A strict-correlation bound on the ground state of four electrons hopping on 10 sites of a body-centred cubic lattice

A finite lattice model has four spin-½ electrons, at most two per site. With coordinates in units of 1/√3, the sites are A (0,0,0), B (1,1,1), C (1,3,1), D (2,0,2), E (0,2,2), F (1,1,3), G (1,3,3), H (3,5,3), J (2,0,4), K (2,4,4). The softened Coulomb pair energy 200/√(r² + 1) is rounded to w = 141, 131, 104, 93, 89, 79, 74, 72, 67, 63, 55, 51 at squared distances r² = 1, 4/3, 8/3, 11/3, 4, 16/3, 19/3, 20/3, 8, 9, 12, 43/3. A pair on one site has w = 200. An attraction −w to each of B and E (−200 on the site itself) gives the rounded site energies v = A −245, B −341, C −272, D −245, E −341, F −272, G −245, H −141, J −182, K −163. With n_i counting the particles on site i, the Hamiltonian is Ĥ = T + Σ v_i n_i + W, where W is the total repulsion and T hops with amplitude −t = −50 along the bonds AB, BD, BE, CE, DF, EF, EG, FJ, GK, HK. E₀ is its lowest eigenvalue.

Bounds are rounded outwards (lower ones down, upper ones up). Gaps come from the printed numbers.

The pair energies are
    A   B   C   D   E   F   G   H   J   K
A 200 141  93 104 104  93  74  51  72  55
B     200 131 141 141 131 104  67  93  74
C         200  93 141 104 131  89  74  93
D             200 104 141  93  63 131  72
E                 200 141 141  74  89  89
F                     200 131  72 141  93
G                         200 104  93 141
H                             200  63 141
J                                 200  79
K                                     200

Upper bounds. Without hopping, the best configuration (list of occupied sites) is ABEH, with repulsion 141 + 104 + 51 + 141 + 67 + 74 = 578 and site energy −1068, so E₀ ≤ −490. A trial vector from diagonalizing 2025 states of least |S_z| gives E₀ ≤ −795.22, with ⟨n⟩ = A 0.47, B 0.83, C 0.18, D 0.29, E 0.87, F 0.27, G 0.33, H 0.28, J 0.04, K 0.44. Gaps are relative to the 305.22 that hopping gains.

Lower bounds. For any potential u, Ĥ = (T + Σ (v_i + u_i) n_i) + (W − Σ u_i n_i). The first part describes free fermions, and is at least the sum of its lowest filled levels, which are rounded down here. The second is classical, and is at least its minimum over the 615 configurations.
1. Take u = 0. The filled levels sum to −2·434.14 − 2·348.51 = −1565.30. The classical minimum is 442, at ACHJ. So E₀ ≥ −1123.30 (gap 107%).
2. Take u = −v, which leaves bare hopping. The filled levels sum to −2·123.98 − 2·73.85 = −395.66. The classical minimum is 578 − 1068 = −490, at ABEH. So E₀ ≥ −885.66 (gap 30%).
3. Take the mean field of the trial occupations, Σ_{j≠i} w_ij ⟨n_j⟩ + 100⟨n_i⟩, rounded and shifted: u = (67, 136, 135, 100, 131, 147, 133, 0, 40, 36). The filled levels sum to −2·304.65 − 2·229.24 = −1067.78. The classical minimum is 626 − 482 = 144, at ACFG. So E₀ ≥ −923.78 (gap 42%).
4. Maximize over u, which is Kohn–Sham theory with the strictly correlated functional, and round: u = (80, 182, 143, 97, 176, 135, 134, 0, 34, 33). The filled levels sum to −2·275.48 − 2·209.13 = −969.22. The classical minimum is 705 − 572 = 133, at ABEG (tied with ABEK, ADEG, BCFK, BCGJ, BDEK and BEFH). So E₀ ≥ −836.22 (gap 13%).

Before u is rounded, mixtures of the free ground states and of the classical minima share one density, A 0.49, B 0.78, C 0.15, D 0.36, E 0.85, F 0.31, G 0.37, H 0.22, J 0.05, K 0.41 (uncertified; rounding makes them total 3.99). The determinant of the filled levels is itself a trial state, with energy at most −771.6. The gap of 41.00 has two sources: the trial vector lies 11.01 above step 4's sum of levels and 29.99 above its classical minimum. Eight of the vector's likeliest configurations are
configuration | repulsion W | Σu | W − Σu above its minimum | probability
ABEK | 141 + 104 + 55 + 141 + 74 + 89 = 604 | 471 | 0 | 0.044
BBEK | 200 + 141 + 74 + 141 + 74 + 89 = 719 | 573 | 13 | 0.036
BDEK | 141 + 141 + 74 + 104 + 72 + 89 = 621 | 488 | 0 | 0.031
BEEK | 141 + 141 + 74 + 200 + 89 + 89 = 734 | 567 | 34 | 0.029
ABEG | 141 + 104 + 74 + 141 + 104 + 141 = 705 | 572 | 0 | 0.028
BEFK | 141 + 131 + 74 + 141 + 89 + 93 = 669 | 526 | 10 | 0.027
ABEH | 141 + 104 + 51 + 141 + 67 + 74 = 578 | 438 | 7 | 0.025
AEEK | 104 + 104 + 55 + 200 + 89 + 89 = 641 | 465 | 43 | 0.024

Changing the hopping, with u optimized anew and each gap relative to that hopping's gain:
t | E₀ ≥, with u = 0 | E₀ ≥, best u | E₀ ≤ | gap
3 | −923.1 | −502.35 | −494.27 | 189%
8 | −929.6 | −532.26 | −513.92 | 77%
30 | −1010.9 | −687.88 | −652.78 | 22%
50 | −1123.3 | −836.22 | −795.22 | 13%
80 | −1316.6 | −1063.13 | −1016.21 | 8.9%
300 | −2958.2 | −2773.41 | −2714.31 | 2.7%